Six strictly correlated electrons in a row of two Gaussian dots

On a continuous line, the density ρ is a sum of normalized peaks, with weights 2.9 for exp(−0.5x²) and 3.1 for exp(−0.5(x − 3)²). Pairs at distance d repel with w = exp(−d/5)/d. V is the least mean repulsion of any plan, a joint distribution of the six positions with density ρ.

Bounds on the repulsion are rounded outwards (lower ones down, upper ones up). Gaps come from the printed numbers.

Let N(x) be the mean number to the left of x. For falling, convex w, Seidl's plan is optimal (Colombo, De Pascale and Di Marino): draw t uniformly from (0, 1), and put the electrons where N(x) = t, t + 1, t + 2, t + 3, t + 4 and t + 5. It keeps the count in every interval as steady as whole numbers allow. Here the electrons' territories meet at x = −0.40, 0.48, 1.61, 2.64 and 3.46.

To bound its energy, cut t into K equal slices. Since w is convex, a pair's mean repulsion in a slice is at least w at its mean distance (Jensen), and at most the chord of w there, drawn across all distances that the positions' ranges allow (w at the least, if they are unbounded). For K = 5, with the chords from unrounded positions:
t | ranges of the positions | mean positions | repulsion ≥ | ≤
0 to 0.2 | −∞ to −1.48, −0.40 to −0.22, 0.48 to 0.67, 1.61 to 1.86, 2.64 to 2.80, 3.46 to 3.65 | −1.925, −0.309, 0.572, 1.735, 2.721, 3.554 | 5.94 | 6.63
0.2 to 0.4 | −1.48 to −1.09, −0.22 to −0.05, 0.67 to 0.88, 1.86 to 2.08, 2.80 to 2.96, 3.65 to 3.87 | −1.270, −0.133, 0.771, 1.970, 2.883, 3.754 | 6.32 | 6.60
0.4 to 0.6 | −1.09 to −0.82, −0.05 to 0.12, 0.88 to 1.11, 2.08 to 2.28, 2.96 to 3.12, 3.87 to 4.13 | −0.95, 0.04, 0.99, 2.18, 3.04, 3.99 | 6.41 | 6.69
0.6 to 0.8 | −0.82 to −0.60, 0.12 to 0.30, 1.11 to 1.35, 2.28 to 2.47, 3.12 to 3.29, 4.13 to 4.52 | −0.704, 0.211, 1.228, 2.375, 3.205, 4.308 | 6.32 | 6.61
0.8 to 1 | −0.60 to −0.40, 0.30 to 0.48, 1.35 to 1.61, 2.47 to 2.64, 3.29 to 3.46, 4.52 to ∞ | −0.50, 0.39, 1.48, 2.55, 3.37, 4.95 | 5.96 | 6.67

Averaging over the slices, with the last upper bound standing for V in gap/V:
K | V ≥ | V ≤ | gap/V | time
1 | 6.06 | no bound | – | 0.01 s
2 | 6.15 | 9.24 | 50% | 0.03 s
5 | 6.190 | 6.640 | 7.2% | 0.04 s
20 | 6.208 | 6.245 | 0.60% | 0.1 s
100 | 6.21052 | 6.21327 | 0.044% | 0.6 s
500 | 6.210689 | 6.210974 | 0.0046% | 3 s

The dual certificate is the Kantorovich potential u, whose slope at x is the leftward force from the other electrons when one is at x. With u(−∞) = 0, uncertified and from unrounded positions:
x | ρ | N(x) | the others | u′ | u
−2.5 | 0.051 | 0.018 | −0.4, 0.5, 1.6, 2.7, 3.5 | 0.40 | 0.72
−2 | 0.16 | 0.066 | −0.3, 0.5, 1.7, 2.7, 3.5 | 0.61 | 0.97
−1.5 | 0.38 | 0.194 | −0.2, 0.7, 1.8, 2.8, 3.6 | 0.94 | 1.35
−1 | 0.70 | 0.460 | 0.0, 0.9, 2.1, 3.0, 3.9 | 1.39 | 1.93
−0.5 | 1.0 | 0.895 | 0.4, 1.5, 2.5, 3.4, 4.8 | 1.68 | 2.72
0 | 1.2 | 1.454 | −1.0, 0.9, 2.1, 3.0, 3.9 | 0.51 | 3.28
0.5 | 1.1 | 2.024 | −2.4, −0.4, 1.6, 2.7, 3.5 | −0.34 | 3.31
1 | 0.87 | 2.510 | −0.9, 0.0, 2.2, 3.1, 4.0 | −0.33 | 3.11
1.5 | 0.78 | 2.913 | −0.5, 0.4, 2.6, 3.4, 4.9 | 0.16 | 3.06
2 | 0.91 | 3.326 | −1.2, −0.1, 0.8, 2.9, 3.8 | 0.54 | 3.22
2.5 | 1.1 | 3.838 | −0.6, 0.3, 1.4, 3.3, 4.6 | 0.57 | 3.53
3 | 1.2 | 4.446 | −1.0, 0.0, 0.9, 2.1, 3.9 | −0.50 | 3.56
3.5 | 1.1 | 5.043 | −2.2, −0.4, 0.5, 1.7, 2.7 | −1.90 | 2.98
4 | 0.75 | 5.508 | −0.9, 0.0, 1.0, 2.2, 3.0 | −1.56 | 2.10
4.5 | 0.40 | 5.793 | −0.6, 0.3, 1.3, 2.5, 3.3 | −1.04 | 1.45
5 | 0.17 | 5.929 | −0.5, 0.4, 1.5, 2.6, 3.4 | −0.66 | 1.03
5.5 | 0.054 | 5.981 | −0.4, 0.5, 1.6, 2.6, 3.4 | −0.43 | 0.76

Moving the peaks, with their shapes fixed (K = 200):
centres | V ≥ | V ≤
0, 1.5 | 10.2717 | 10.2731
0, 2.25 | 7.8532 | 7.8544
0, 4.5 | 4.78614 | 4.78706
0, 6 | 4.29910 | 4.30002